Two-sided bounds on the three lowest singlet M = 1 levels of charges −1, −1, +3 with masses 1, 1, ∞ in a plane

Particles 1, 2 and 3 have charges −1, −1, +3 and masses 1, 1, ∞, and move in a continuous plane, with 1/r potentials. The first two are identical, with spin ½. With ħ = 1,
H = p₁²/2 + p₂²/2 − 3/r₁ − 3/r₂ + 1/r₁₂,
where r₁ and r₂ are measured from particle 3.
The singlet M = 1 sector has angular momentum 1 and symmetry in the positions of 1 and 2. Its continuum starts at E∞ = −18, the 1s energy of the pair (1, 3). Enclose its lowest levels E₁ ≤ E₂ ≤ E₃, relative to the binding energies Bₖ = E∞ − Eₖ.

Bounds and the final ranges are rounded outwards (lower ends down, upper ends up). Gaps, shortfalls and percentages in the text come from the printed numbers, unless stated otherwise.

Dropping the repulsion. Removing the positive term 1/r₁₂ lowers every level and leaves the hydrogenic energies −4.5/(n₁ − ½)² − 4.5/(n₂ − ½)², of which those with both particles above 1s lie in the continuum. So E₁ ≥ −20.0000 (1s2p), E₂ ≥ −18.7200 (1s3p), E₃ ≥ −18.3674 (1s4p) and E₄ ≥ −18.2223 (1s5p). These products are symmetrized. The radial functions begin 1s ∝ exp(−6r), 2p ∝ r exp(−2r), 3p ∝ r(1 − 0.8r) exp(−1.2r), 4p ∝ r(1 − (8/7)r + 0.245r²) exp(−(6/7)r) and 5p ∝ r(1 − (4/3)r + (4/9)r² − 0.0395r³) exp(−(2/3)r).

Bazley's projection. Part of the repulsion can be put back: summed over the lowest j of these states, Cauchy–Schwarz gives 1/r₁₂ ≥ Σ |m⟩(D⁻¹)ₘₙ⟨n| with Dₘₙ = ⟨m|r₁₂|n⟩. For 1s2p, 1s3p, 1s4p and 1s5p,
D ≈ [1.00, −0.370, −0.159, −0.0970; −0.370, 3.00, −0.912, −0.381; −0.159, −0.912, 6.00, −1.67; −0.0970, −0.381, −1.67, 10.0],
D⁻¹ ≈ [1.07, 0.153, 0.0588, 0.0260; 0.153, 0.377, 0.0689, 0.0273; 0.0588, 0.0689, 0.188, 0.0346; 0.0260, 0.0273, 0.0346, 0.107],
whose diagonal keeps 72%, 74%, 73% and 70% of their mean repulsions 1.49, 0.511, 0.256 and 0.153. Adding such a matrix, unrounded, to the j energies and diagonalizing gives the bounds below, for some of the j tried. States left out keep their energies, and are named in brackets where they set a bound.
j | up to | E₁ ≥ | E₂ ≥ | E₃ ≥ | E₄ ≥
1 | 1s2p | −19.0030 | −18.7200 (1s3p) | −18.3674 (1s4p) | −18.2223 (1s5p)
2 | 1s3p | −18.9827 | −18.3674 (1s4p) | −18.3441 | −18.2223 (1s5p)
3 | 1s4p | −18.9769 | −18.3475 | −18.2223 (1s5p) | −18.1581
4 | 1s5p | −18.9744 | −18.3464 | −18.1739 | −18.1488 (1s6p)
5 | 1s6p | −18.9731 | −18.3458 | −18.1738 | −18.1066 (1s7p)
6 | 1s7p | −18.9724 | −18.3454 | −18.1737 | −18.1038
9 | 1s10p | −18.9713 | −18.3449 | −18.1735 | −18.1038

Temple and Lehmann. Take the bound on E₄ as ρ = −18.1038. No level lies between E₃ and ρ, so (H − E₃)(H + 18.1038) ≥ 0. Any ψ with ⟨H⟩ < −18.1038 and variance σ² then gives E₃ ≥ ⟨H⟩ − σ²/(−18.1038 − ⟨H⟩). Temple's bound uses the third Rayleigh–Ritz function, and Lehmann's the function that maximizes the right-hand side, among
ψ = [w₂P(Ω) + w₁P(Ω − 2)] exp(−6r₁ − 0.44r₂) + w₂P(Ω − 2) exp(−6.9r₁ − 6.9r₂) + (1 ↔ 2),
where wⱼ = xⱼ + iyⱼ, and each P(n) is a polynomial of degree n in r₁, r₂, r₁₂ (absent for n < 0). In a plane 1/r isn't square-integrable, so ‖Hψ‖ is finite only if the poles cancel. P is therefore restricted so that each term has the logarithmic slopes −6 in r₁, −6 in r₂ and 1 in r₁₂ at every contact where it doesn't vanish. The first that qualifies is, to three digits,
w₂(1 + r₁₂) exp(−6r₁ − 0.44r₂) + (1 ↔ 2).
For φ = w₂ exp(−6r₁ − 0.44r₂), with θᵢ the angle at particle i,
Hφ/φ ≈ −18.0968 − 2.34/r₂ + 1/r₁₂,
[H, r₁₂]φ/φ ≈ −2/r₁₂ + 6 cos θ₁ + 0.44 cos θ₂ + w₁/(w₂r₁₂),
so a factor 1 + r₁₂ cancels φ's pole at r₁₂ = 0. The table gives the Ritz upper bound, that function's variance, the two lower bounds, and the gap from Lehmann to Ritz.
Ω | terms | Ritz | σ² | Temple | Lehmann | gap/B₃ | seconds
2 | 5 | −16.76 | 56.1 | – | – | – | 0.4
3 | 13 | −18.123 | 0.316 | −35 | −18.185 | 0.39 | 0.5
4 | 34 | −18.1409 | 0.654 | −36 | −18.176 | 0.22 | 0.8
5 | 69 | −18.1516 | 0.494 | −29 | −18.174 | 0.14 | 1
6 | 121 | −18.1570 | 0.230 | −22.5 | −18.174 | 0.11 | 2
7 | 193 | −18.1591 | 0.0755 | −19.6 | −18.172 | 0.081 | 4
8 | 288 | −18.1598 | 0.0211 | −18.54 | −18.1685 | 0.054 | 10
Up to Ω = 2 the Ritz value exceeds −18.1038, so no lower bound is given. Interval arithmetic certifies −18.1685 ≤ E₃ ≤ −18.1598, and the upper bound gives the scale B₃ ≈ 0.1598.

Uncertified moments of three trial functions for E₃:
function | Ritz, Ω = 3 | Lehmann, Ω = 3 | Ritz, Ω = 8
⟨r₁⟩ = ⟨r₂⟩ | 7.200 | 6.926 | 4.684
⟨r₁₂⟩ | 14.24 | 13.69 | 9.203
⟨1/r₁₂⟩ | 0.08613 | 0.07824 | 0.1610

Level 2. The lower bound on E₃, rounded down, now serves as ρ = −18.169, with
ψ = [w₂P(Ω) + w₁P(Ω − 2)] exp(−6r₁ − 1.4r₂) + w₂P(Ω − 2) exp(−6.9r₁ − 6.9r₂) + (1 ↔ 2). Its first term has Hφ/φ ≈ −18.98 − 0.9/r₂ + 1/r₁₂.
Ω | terms | Ritz | σ² | Temple | Lehmann | gap/B₂ | seconds
2 | 5 | −18.2118 | 1.35 | −50 | −19.01 | 2.6 | 0.1
3 | 13 | −18.2881 | 0.279 | −20.7 | −18.67 | 1.2 | 0.2
4 | 34 | −18.3084 | 0.0289 | −18.52 | −18.367 | 0.19 | 0.4
5 | 69 | −18.3106 | 0.0128 | −18.401 | −18.3195 | 0.029 | 0.8
6 | 121 | −18.31111 | 9.33e-4 | −18.3177 | −18.31175 | 0.0021 | 2
7 | 193 | −18.311159 | 2.09e-4 | −18.3127 | −18.311240 | 2.6e-4 | 3
8 | 288 | −18.3111653 | 1.915e-5 | −18.31131 | −18.311184 | 6.0e-5 | 8
So −18.311184 ≤ E₂ ≤ −18.3111653, and the upper bound gives the scale B₂ ≈ 0.3112.

Lehmann's bound on E₂ at Ω = 6, with other proved values of ρ, each rounded down, and its shortfall from the upper bound −18.3111653:
level that ρ bounds, and how | ρ | E₂ ≥ | shortfall/B₂
E₃, Bazley, j = 3 | −18.2223 | −18.31220 | 0.0033
E₃, Bazley, j = 9 | −18.174 | −18.31178 | 0.0020
E₃, as above | −18.169 | −18.31175 | 0.0019
Taking E∞ for ρ, as if no level lay between, would return −18.16, which exceeds the upper bound and is false.

Level 1. The lower bound on E₂, rounded down, now serves as ρ = −18.312, with
ψ = [w₂P(Ω) + w₁P(Ω − 2)] exp(−6r₁ − 2.3r₂) + w₂P(Ω − 2) exp(−6.9r₁ − 6.9r₂) + (1 ↔ 2). Its first term has Hφ/φ ≈ −20.645 + 0.45/r₂ + 1/r₁₂.
Ω | terms | Ritz | σ² | Temple | Lehmann | gap/B₁ | seconds
1 | 1 | −18.598 | 4.33 | −34 | −34 | 18 | 0.05
2 | 5 | −18.819 | 0.353 | −19.52 | −19.35 | 0.63 | 0.07
3 | 13 | −18.845 | 0.0892 | −19.02 | −18.945 | 0.12 | 0.1
4 | 34 | −18.8481 | 0.0111 | −18.869 | −18.8564 | 0.0098 | 0.3
5 | 69 | −18.84838 | 6.62e-4 | −18.8497 | −18.84904 | 7.8e-4 | 0.6
6 | 121 | −18.848399 | 9.31e-5 | −18.84858 | −18.848496 | 1.1e-4 | 1
7 | 193 | −18.848400 | 2.05e-5 | −18.848439 | −18.848428 | 3.3e-5 | 3
8 | 288 | −18.848400 | 8.59e-6 | −18.848417 | −18.848412 | 1.4e-5 | 7
So −18.848412 ≤ E₁ ≤ −18.848400, and the upper bound gives the scale B₁ ≈ 0.8484.

Where the slack in E₁ is. By quadrature, each range of the larger distance holds these shares of the Ritz function's probability and variance:
max(r₁, r₂) | probability at Ω = 6 | σ² at Ω = 3 | σ² at Ω = 6
below 0.04 | < 0.1% | 0.5% | 2.2%
0.04 to 0.3 | 0.6% | 37.3% | 61.0%
0.3 to 2 | 74.0% | 55.3% | 30.7%
2 to 4 | 24.6% | 6.2% | 3.9%
above 4 | 0.8% | 0.7% | 2.2%

Bazley's slack. At j = 9, with an eigenvector of about 0.970 1s2p − 0.24 1s3p − 0.056 1s4p − 0.026 1s5p + …, the bound E₁ ≥ −18.9713 falls short of the best upper bound by 0.14 B₁. By the unrounded bounds, adding the single state 2s2p recovers 0.85% of the shortfall and 2s3p 0.074%. Adding 2p3s recovers under 0.001%. These gains needn't add, and these states together recover 1.0%.

What follows. Far out, the outer particle feels −2/r, so B = 2/ν² defines an effective quantum number ν. The last 3 columns show how far each lower bound falls short of the best upper one, divided by that level's scale.
k | Bₖ | ν | no repulsion | Bazley | Lehmann
1 | 0.848400 to 0.848412 | 1.535 to 1.536 | 1.4 | 0.14 | 1.4e-5
2 | 0.3111653 to 0.3111840 | 2.535 to 2.536 | 1.3 | 0.11 | 6.0e-5
3 | 0.1598 to 0.1685 | 3.44 to 3.54 | 1.3 | 0.086 | 0.054